Certified bond orders and spin densities of a C₉H₇ cation with one square and one pentagon in the Hubbard model

The neutral parent is C₉H₇, with the SMILES [CH2]C1=C2C=CC=C2C1=C. Its nine carbons, numbered in that order, have one π orbital each, and the 10 bonds are 1–2–…–9, 2–8 and 3–7. The Hamiltonian is H = −t Σ hᵢⱼ + U Σ nᵢ↑nᵢ↓, where hᵢⱼ = Σσ (c†ᵢσ cⱼσ + h.c.) hops along a bond. Here t = 1 and U = 1, so energies are in units of t.

Consider the lowest state of this finite lattice model with eight π electrons and total spin S = Sᶻ = 1, or the equal mixture if there are several. We bound its expectation values of 12 local operators X, such as h₁₂, Sᶻ₁, n₁↑n₁↓ and S₁·S₂. A bond's order is ⟨hᵢⱼ⟩/2.

Bounds are rounded outwards (lower ones down, upper ones up). Ratios and percentages come from the printed numbers.

The Hückel levels are −2.499, −1.496, −1, −0.425, −0.414, 0.757, 1, 1.662 and 2.414, so eight free electrons close a shell below a gap of 0.011. Atom by atom, the frontier orbitals are (0.37, 0.16, −0.45, 0.11, 0.50, 0.11, −0.45, 0.16, 0.37) at −0.425 and (0.46, 0.19, −0.19, −0.46, 0, 0.46, 0.19, −0.19, −0.46) at −0.414. A Lanczos vector of spin 1 over 10,584 determinants shows that the lowest triplet has ⟨H⟩ ≤ −9.3141, against −9.1879 for the best determinant found, a correlation energy of 0.1262. So that triplet's ⟨X⟩ lies between the least and greatest values over all moments that obey its ceiling on ⟨H⟩, make ⟨A†B⟩ a positive semidefinite matrix, and have ⟨A†Z⟩ = 0 for Z = Σnᵢ − 8 and the total Sᶻ − 1 and S⁺. They are also invariant under the symmetry (1↔9, 2↔8, 3↔7, 4↔6). A and B run over 1, cᵢσ, nᵢ, nᵢ↑nᵢ↓, cᵢ↑cᵢ↓ and the spins Sᵢ and the families below, together with adjoints, spin-rotated images and i ↔ j.

level | added | moments | ⟨H⟩ ≥ | room under the ceiling | room/correlation energy | seconds for all X
1 | nᵢ↓cᵢ↑ on the 9 atoms | 375 | −9.4574 | 0.1433 | 114% | 2.6
2 | Sᶻᵢcⱼ↑ + S⁻ᵢcⱼ↓ on the 10 bonds | 851 | −9.3823 | 0.0682 | 54% | 14
3 | Sᶻᵢcₖ↑ + S⁻ᵢcₖ↓ on the 13 pairs i, k two bonds apart | 1960 | −9.3607 | 0.0466 | 37% | 120
4 | stationarity conditions, ⟨[H, A†B]⟩ = 0, true of any eigenstate, for A and B of the form cᵢ↑ or nᵢ↓cᵢ↑ | 2061 | −9.3597 | 0.0456 | 36% | 170

Each end of each interval on ⟨X⟩ has its own verified certificate.

X | free electrons | level 1 | level 2 | level 3 | level 4 | symmetry-averaged trial state
h₁₂ | 1.425 | [1.01, 1.68] | [1.13, 1.61] | [1.191, 1.576] | [1.298, 1.490] | 1.406
h₂₃ | 0.945 | [0.57, 1.24] | [0.70, 1.16] | [0.754, 1.125] | [0.856, 1.009] | 0.949
h₂₈ | 0.699 | [0.24, 1.16] | [0.39, 1.03] | [0.441, 0.958] | [0.607, 0.792] | 0.690
h₃₄ | 1.168 | [0.76, 1.45] | [0.88, 1.36] | [0.937, 1.327] | [1.032, 1.230] | 1.146
h₃₇ | 0.683 | [0.22, 1.17] | [0.35, 1.00] | [0.407, 0.936] | [0.567, 0.791] | 0.664
h₁₂ − h₃₇ | 0.742 | [0.13, 1.16] | [0.35, 1.04] | [0.439, 0.986] | [0.589, 0.817] | 0.742
Sᶻ₁ | 0.173 | [0.02, 0.34] | [0.07, 0.30] | [0.094, 0.282] | [0.143, 0.238] | 0.195
Sᶻ₂ | 0.030 | [−0.11, 0.14] | [−0.077, 0.095] | [−0.065, 0.078] | [−0.015, 0.028] | 0.002
n₁↑n₁↓ | 0.119 | [0.007, 0.207] | [0.031, 0.176] | [0.040, 0.163] | [0.065, 0.130] | 0.101
n₂↑n₂↓ | 0.212 | [0.06, 0.28] | [0.102, 0.246] | [0.115, 0.235] | [0.141, 0.206] | 0.178
S₁·S₂ | −0.182 | [−0.48, 0.48] | [−0.331, −0.132] | [−0.314, −0.149] | [−0.293, −0.171] | −0.232
S₃·S₇ | −0.025 | [−0.52, 0.52] | [−0.17, 0.06] | [−0.130, 0.037] | [−0.117, 0.025] | −0.028

Level 1 proves that bond 1–2 has a higher order than 3–7. No level proves that the interaction lowers ⟨n₁↑n₁↓⟩ or that the interaction lowers ⟨S₁·S₂⟩, as in the trial state. Subtracting level 4's intervals of h₁₂ and h₃₇ would give [0.507, 0.923], 1.82 times as wide as bounding the difference itself. Stationarity narrows the intervals by 15% for S₃·S₇ up to 70% for Sᶻ₂.

A worse trial state raises the ceiling. At level 3 the interval for h₃₇ then grows like this:

ceiling raised by | room | interval | width/√room
0 | 0.0466 | [0.407, 0.936] | 2.5
0.05 | 0.0966 | [0.287, 1.046] | 2.4
0.1 | 0.1466 | [0.195, 1.128] | 2.4
0.7 | 0.7466 | [−0.426, 1.680] | 2.4

From the first row to the third, the width goes as the room to the power 0.50, near the ½ expected if the least energy at fixed ⟨X⟩ is quadratic in ⟨X⟩.